Lowest level of a pentomino with hard, repulsive and free walls

A · · ·
B C D E

In the union of these 5 unit squares, a particle has the energy ∫|∇ψ|² + ∮αψ², so that ∂ψ/∂n + αψ = 0 on the boundary. Here α = 0 (free, or Neumann) along the left of AB and the bottom of BCDE; α = 5 along the right of A and the right of E; and α = ∞ (hard, ψ = 0) on every other wall. Bound the lowest eigenvalue λ, in the continuum. Then bound the probabilities of some well-occupied squares.

Bounds, including those on probabilities, are rounded outwards (lower ones down, upper ones up). Gaps and the probabilities' ranges come from the printed bounds.

Along a straight run of squares, the energy per unit probability is at least the lowest level of an interval with the same length and end coefficients.

direction | runs | length | α at the ends | level ≥
along x | A | 1 | 0, 5 | 1.726
along x | BCDE | 4 | 0, 5 | 0.139
along y | AB | 2 | 0, ∞ | 0.616
along y | C, D, E | 1 | 0, ∞ | 2.467

No square's two runs are cheaper than B's, so slicing gives λ ≥ 0.755.

From above, try a piecewise bilinear ψ with these corner values:

 0  0  ·  ·  ·
12  0  0  0  0
17 13  5  2  0

Summed over A to E, ∫|∇ψ|² = (576 + 934 + 646 + 96 + 16)/6 = 378 and ∫ψ² = (576 + 4420 + 1036 + 156 + 16)/36 = 517/3. The integral of ψ² is 0 where α = 5. So λ ≤ 1134/517 ≤ 2.194.

Hersch's method gives each shared edge its own number p, and adds p∫ψ² over that edge to the energy on one side and −p∫ψ² on the other, which changes nothing in total. Each square then separates into intervals with these Robin coefficients at their ends (α at walls), and λ is at least the lowest square's level. The table gives each interval's two coefficients and its ground state, with rounded constants and coordinates measured within the square, and adds up the exact levels, each rounded down.

square | x ends: ground state | y ends: ground state | level ≥
A | (0, 5): cos(1.31x) | (−1, ∞): (1−y) | 1.726
B | (0, 1): cos(0.860x) | (0, 1): cos(0.860y) | 0.740 + 0.740 = 1.480
C | (−1, 1): exp(−x) | (0, ∞): cos(πy/2) | −1.000 + 2.467 = 1.467
D | (−1, 1.1): sinh(0.985(1−x) + 1.4) | (0, ∞): cos(πy/2) | −0.970 + 2.467 = 1.497
E | (−1.1, 5): sinh(0.845(1−x) + 0.17) | (0, ∞): cos(πy/2) | −0.714 + 2.467 = 1.753

Hence λ ≥ 1.467, set by C. Subdividing tightens this. Each row below uses the optimal p on its grid for the lower bound, and Rayleigh–Ritz with piecewise biquadratic functions for the upper one. Graded parts grow as 1:3:5:… from both ends.

parts per side | numbers p | functions | lower | upper | gap/upper | time
1 | 4 | 23 | 1.508 | 1.732 | 13% | 4 ms
2 equal | 28 | 87 | 1.557 | 1.694 | 8.1% | 10 ms
4 graded | 136 | 335 | 1.600 | 1.662 | 3.7% | 10 ms
8 graded | 592 | 1311 | 1.624 | 1.651 | 1.6% | 40 ms
16 graded | 2464 | 5183 | 1.635 | 1.647 | 0.73% | 0.2 s

Add a potential ±v where the ground state has probability P. As a trial state it gives λ(±v) ≤ λ ± vP, so with λ ≤ 1.647, Hersch's lower bounds on λ(+v) and λ(−v) confine P.

place | v | λ(+v) ≥ | λ(−v) ≥ | proved range of P | best trial state
B | 0.5 | 1.976 | 1.265 | 65.8% to 76.4% | 71.4%
C | 1 | 1.764 | 1.443 | 11.7% to 20.4% | 15.7%
A | 1 | 1.724 | 1.511 | 7.7% to 13.6% | 10.3%